Weighted clusters for the mixed-field Ising antiferromagnet on the triangle-decorated hyperhoneycomb lattice, J = (1, 1, 1, 1), g = 3.5, h = 1.5

Spins 1/2 with Pauli matrices X, Y, Z sit on the infinite hyperhoneycomb lattice with an extra site joined to both ends of every bond. Its 3D cell has ten sites (A1 to A4, B1, B2, C1 to C4), and A4(0,0,1) is A4 shifted by (0,0,1) cells. Each cell's 18 bonds form four symmetry classes:
class 1, J₁ = 1: A1–A4(0,0,1), A2–A3 (original bonds, making dimers)
class 2, J₂ = 1: A1–B1, A2–B2, A3–B2, A4–B1(0,0,−1) (making three-site paths)
class 3, J₃ = 1: A1–A2, A1–A2(0,1,0), A3–A4, A3–A4(1,0,0) (original bonds, making chains)
class 4, J₄ = 1: A1–C1, A1–C2, A2–C1, A2–C2(0,−1,0), A3–C3(1,0,0), A3–C4, A4–C3, A4–C4 (making chains)
H = Σ J ZᵢZⱼ − h Σ Xᵢ − g Σ Zᵢ counts each bond once, with g = 3.5 and h = 1.5. Bound the ground-state energy per site, e.

Bounds are rounded outwards (lower ones down, upper ones up). Gaps and percentages come from the printed numbers.

Let z₁, z₂, z₃, z₄ be the means of ⟨ZZ⟩ over each class, x(A), x(B), x(C) those of ⟨X⟩ over each letter's sites and m(A), m(B), m(C) those of ⟨Z⟩ over each letter's sites. Then e = 0.2 z₁ + 0.4 z₂ + 0.4 z₃ + 0.8 z₄ − 0.6 x(A) − 0.3 x(B) − 0.6 x(C) − 1.4 m(A) − 0.7 m(B) − 1.4 m(C). A site's X term anticommutes with its half of its bonds plus its Z term, of norm 6.5 at an A site, 4.5 at a B site and 4.5 at a C site. Their squares add, so e ≥ −(2/5)√(1.5² + 6.5²) − (1/5)√(1.5² + 4.5²) − (2/5)√(1.5² + 4.5²) ≥ −5.5144.

Any state bounds e from above. These repeat a unit along the given cell vectors, perhaps with commuting or disjoint gates on top, so that interval arithmetic can evaluate them on the infinite lattice.
optimized unit | repeated by | e ≤
ten unentangled spins | (1,0,0) (0,1,0) (0,0,1) | −3.0425
ten spins with 18 commuting gates exp(−iθSᶻSᶻ), one a bond, in local axes | (1,0,0) (0,1,0) (0,0,1) | −3.0533
one 11-site and one 9-site cluster | (1,1,−2) (1,0,0) (0,1,0) | −3.0491
one 10-site cluster joined by two 4-site gates | (1,0,0) (0,1,0) (0,0,1) | −3.0535

For Anderson's cluster bound, spread one cell's total couplings, 2 for z₁, 4 for z₂, 4 for z₃, 8 for z₄, −6 for x(A), −3 for x(B), −6 for x(C), −14 for m(A), −7 for m(B) and −14 for m(C), over the matching terms in a cluster, to make an operator W. Averaged over its symmetry copies, ⟨W⟩ = 10e in the ground state, so e ≥ λ/10 for its lowest eigenvalue λ. The weights can be tuned, and other terms added with weights that cancel over equivalent places, since neither changes that average. These are four of 34 clusters tried with tuned weights, each the best trade-off of bound and simplicity in its size range, except III, picked as a weaker contrast:
I, A1 with its six neighbours: A1, B1, A4(0,0,1), C1, C2, A2, A2(0,1,0)
II, A1 with its six neighbours and two further sites: A1, B1, A4(0,0,1), C1, C2, A2, A2(0,1,0), A3(0,0,1), A3(−1,0,1)
III, C1 with its two neighbours and six further sites: C1, A1, A2, B1, B2, A3, A4(0,0,1), C2, C2(0,−1,0)
IV, B1 with its two neighbours and eight further sites: B1, A1, A4(0,0,1), C1, C2, C3(0,0,1), C4(0,0,1), A2, A2(0,1,0), A3(0,0,1), A3(−1,0,1)

The table has certified lower bounds on e, with the number of free weights in brackets. The gap is from a row's best bound to the best trial state's energy, relative to that energy's magnitude, 3.0535.
cluster | sites | bonds by class | equal weights | tuned weights | added pair terms | added three-site terms | gap | seconds
I | 7 | 1+2+2+4 | −3.6898 | −3.0825 (6) | −3.0822 (16) | −3.0822 (24) | 0.94% | 0.2
II | 9 | 1+2+4+4 | −3.6103 | −3.0703 (9) | −3.0688 (38) | −3.0687 (146) | 0.50% | 3
III | 9 | 2+4+1+4 | −3.4305 | −3.0926 (6) | −3.0901 (26) | −3.0900 (84) | 1.2% | 2
IV | 11 | 1+2+4+8 | −3.4853 | −3.0690 (3) | −3.0687 (8) | −3.0687 (12) | 0.50% | 1
On II, tuned weights close 97% of the gap from −3.6103, added pair terms 0.27% and added three-site terms 0.018%. The 7 sites of I beat the 9 of III by 0.0078.

Number the sites of IV from 1 to 11. Each row's terms share its weight evenly.
for | terms | equal weight | mean in a ground state of that W | tuned weight
z₁ | 2–3 | 2 | 0.530 | 2
z₂ | 1–2, 1–3 | 4 | −0.732 | 4
z₃ | 2–8, 2–9, 3–10, 3–11 | 4 | −0.715 | 4
z₄ | 2–4, 2–5, 3–6, 3–7 | 4 | −0.709 | 4.3
z₄ | 4–8, 5–9, 6–11, 7–10 | 4 | 0.805 | 3.7
x(A) | 2, 3 | −2 | 0.611 | −4.5
x(A) | 8, 9, 10, 11 | −4 | 0.438 | −1.5
x(B) | 1 | −3 | 0.294 | −3
x(C) | 4, 5, 6, 7 | −6 | 0.417 | −6
m(A) | 2, 3 | −14/3 | −0.759 | −9.6
m(A) | 8, 9, 10, 11 | −28/3 | 0.892 | −4.4
m(B) | 1 | −7 | 0.955 | −7
m(C) | 4, 5, 6, 7 | −14 | 0.906 | −14
Equal weights let m(A) be −0.759 on site 2 but 0.892 on the equivalent site 8. Tuning gives these two terms the weights −4.8 and −1.1, and both means become 0.083 in a mixture of the tuned W's lowest states. With these rounded weights, interval Cholesky factorization proves W ≥ −30.6902, so e ≥ −3.0691. The table's −3.0690 comes from a separate certificate, with the weights tuned to seven decimals.

The best lower bound is the table's entry for II with added three-site terms, whose certificate isn't printed. So −3.0687 ≤ e ≤ −3.0535, which is 0.0110 to 0.0262 below the unentangled state's −3.0425.
uncertified mean | optimum of cluster II | best trial state | difference × coefficient in e
z₁ | −0.5783 | −0.6535 | −0.0150
z₂ | 0.0570 | 0.0488 | −0.0033
z₃ | −0.5893 | −0.6583 | −0.0276
z₄ | 0.0589 | 0.0508 | −0.0065
x(A) | 0.6596 | 0.5747 | 0.0509
x(B) | 0.4245 | 0.4187 | 0.0017
x(C) | 0.4235 | 0.4176 | 0.0035
m(A) | 0.0823 | 0.0689 | 0.0188
m(B) | 0.9015 | 0.9048 | −0.0023
m(C) | 0.9027 | 0.9063 | −0.0050
The last column adds up to 0.0152, which is cluster II's gap.

Retuning cluster IV, without added terms, at other values of g gives these bounds, beside some of its uncertified means:
g | e ≥ | m(A) | m(B) | m(C)
0.5 | −1.7875 | −0.06 | 0.31 | 0.31
1.5 | −2.0762 | −0.06 | 0.68 | 0.69
2.5 | −2.5284 | 0.003 | 0.84 | 0.84
4.5 | −3.6777 | 0.22 | 0.93 | 0.93
5.5 | −4.3723 | 0.44 | 0.95 | 0.95
7.5 | −6.0363 | 0.80 | 0.97 | 0.97
Used as a trial state at another g, the original ground state has energy e + (−0.4 m(A) − 0.2 m(B) − 0.4 m(C))(g − 3.5), which can't be below that row's bound. Since e ≤ −3.0535, g = 4.5 gives 0.4 m(A) + 0.2 m(B) + 0.4 m(C) ≤ (−3.6777 + 3.0535)/(−1) ≤ 0.625 and g = 2.5 gives 0.4 m(A) + 0.2 m(B) + 0.4 m(C) ≥ (−2.5284 + 3.0535)/1 ≥ 0.525.